Γ₈⊗(e + t₂) Jahn–Teller model: second level of a sector

An electronic quartet is coupled to five degenerate vibrations aᵢ through Hermitian 4×4 matrices with ΓᵢΓₖ + ΓₖΓᵢ = 2δᵢₖ. Their number of quanta, N = Σaᵢ†aᵢ, has no cut-off, and in units of one quantum
H = N + ΣᵢΓᵢ(aᵢ + aᵢ†).
Enclose the second-lowest eigenvalue E among the states that H connects to a state of one quantum that ΣΓᵢaᵢ annihilates.

Bounds are rounded outwards (lower ones down, upper ones up). Gaps come from the printed numbers.

With A = ΣΓᵢaᵢ, anticommutation gives AA† + A†A = 2N + 5. So repeated A† generates a chain from N = 1, along which A†A takes the values 0, 7, 2, 9, 4, …. In this chain d(n) = ⟨n|H|n⟩ and β(n) = ⟨n−1|H|n⟩², counting sites from 0.
d(2j) = 2j + 1, β(2j) = 2j.
d(2j+1) = 2j + 2, β(2j+1) = 2j+7.
Thus d = 1, 2, 3, 4, 5, 6, 7, 8, … and β = 0, 7, 2, 9, 4, 11, 6, 13, ….

For any weight q > 0, a link can lower the energy by at most qψ(n)² + (β/q)ψ(n−1)², by a completed square. So H ≥ diag R, with R(n) = d(n) − q(n) − β(n+1)/q(n+1) and q(0) = 0. For the tail, q(2j) = 0.625(2j) and q(2j+1) = 0.4(2j+7) give
R(2j) = 2j + 1 − 0.625(2j) − 2.5 = 0.75j − 1.5,
R(2j+1) = 2j + 2 − 0.4(2j+7) − 1.6 = 1.2j − 2.4.
Beyond site 9, R(n) ≥ R(10) = 2.25 ≥ x = −0.039, so there the pivots of H − x, eliminated inwards by p(n) = d(n) − x − β(n+1)/p(n+1), are at least q(n). From q(10) = 6.25, rounding down:
p(9): 10.039 − 10/6.25 → 8.439
p(8): 9.039 − 15/8.439 → 7.261
p(7): 8.039 − 8/7.261 → 6.937
p(6): 7.039 − 13/6.937 → 5.164
p(5): 6.039 − 6/5.164 → 4.877
p(4): 5.039 − 11/4.877 → 2.783
p(3): 4.039 − 4/2.783 → 2.601
p(2): 3.039 − 9/2.601 → −0.422
p(1): 2.039 + 2/0.422 → 6.778
p(0): 1.039 − 7/6.778 → 0.006
With one negative pivot, Sylvester's law of inertia allows at most one level below x, so E ≥ −0.039.

Cutting the chain after site 9 can only raise each level (Ritz). At x = −0.036, rounding up:
p(9): 10.036 → 10.036
p(8): 9.036 − 15/10.036 → 7.542
p(7): 8.036 − 8/7.542 → 6.976
p(6): 7.036 − 13/6.976 → 5.173
p(5): 6.036 − 6/5.173 → 4.877
p(4): 5.036 − 11/4.877 → 2.781
p(3): 4.036 − 4/2.781 → 2.598
p(2): 3.036 − 9/2.598 → −0.428
p(1): 2.036 + 2/0.428 → 6.709
p(0): 1.036 − 7/6.709 → −0.007
Two are negative, so E < −0.036.

Likewise, with more digits and enough sites to converge, for levels 1 to 3:
level | uncoupled | lower | upper
1 | 1 | −1.5302 | −1.5301
2 | 2 | −0.0375 | −0.0374
3 | 3 | 1.4947 | 1.4948
Levels 1 and 2 stay at least 1.49 apart.

Levels 1 to 3 have the mean spacing D ≈ 1.51. Each row is a separate certificate, whose pivots keep more digits than the worked ones.
last site kept | lower (pivots) | upper (chain cut there) | gap/D | time
1 | −1.20 (tail) | 4.20 | 3.6 | 3 ms
3 | −0.11 | 0.55 | 0.44 | 3 ms
5 | −0.08 | 0.04 | 0.079 | 2 ms
7 | −0.0402 | −0.0333 | 0.0046 | 2 ms
10 | −0.037508 | −0.037473 | 2.3e-5 | 2 ms
13 | −0.037492103 | −0.037492071 | 2.1e-8 | 2 ms
(tail): set by the least R further out.

The uncertified eigenvector's largest weights are 32% on site 3, 24% on site 2 and 17% on site 4, with ⟨N⟩ ≈ 3.68.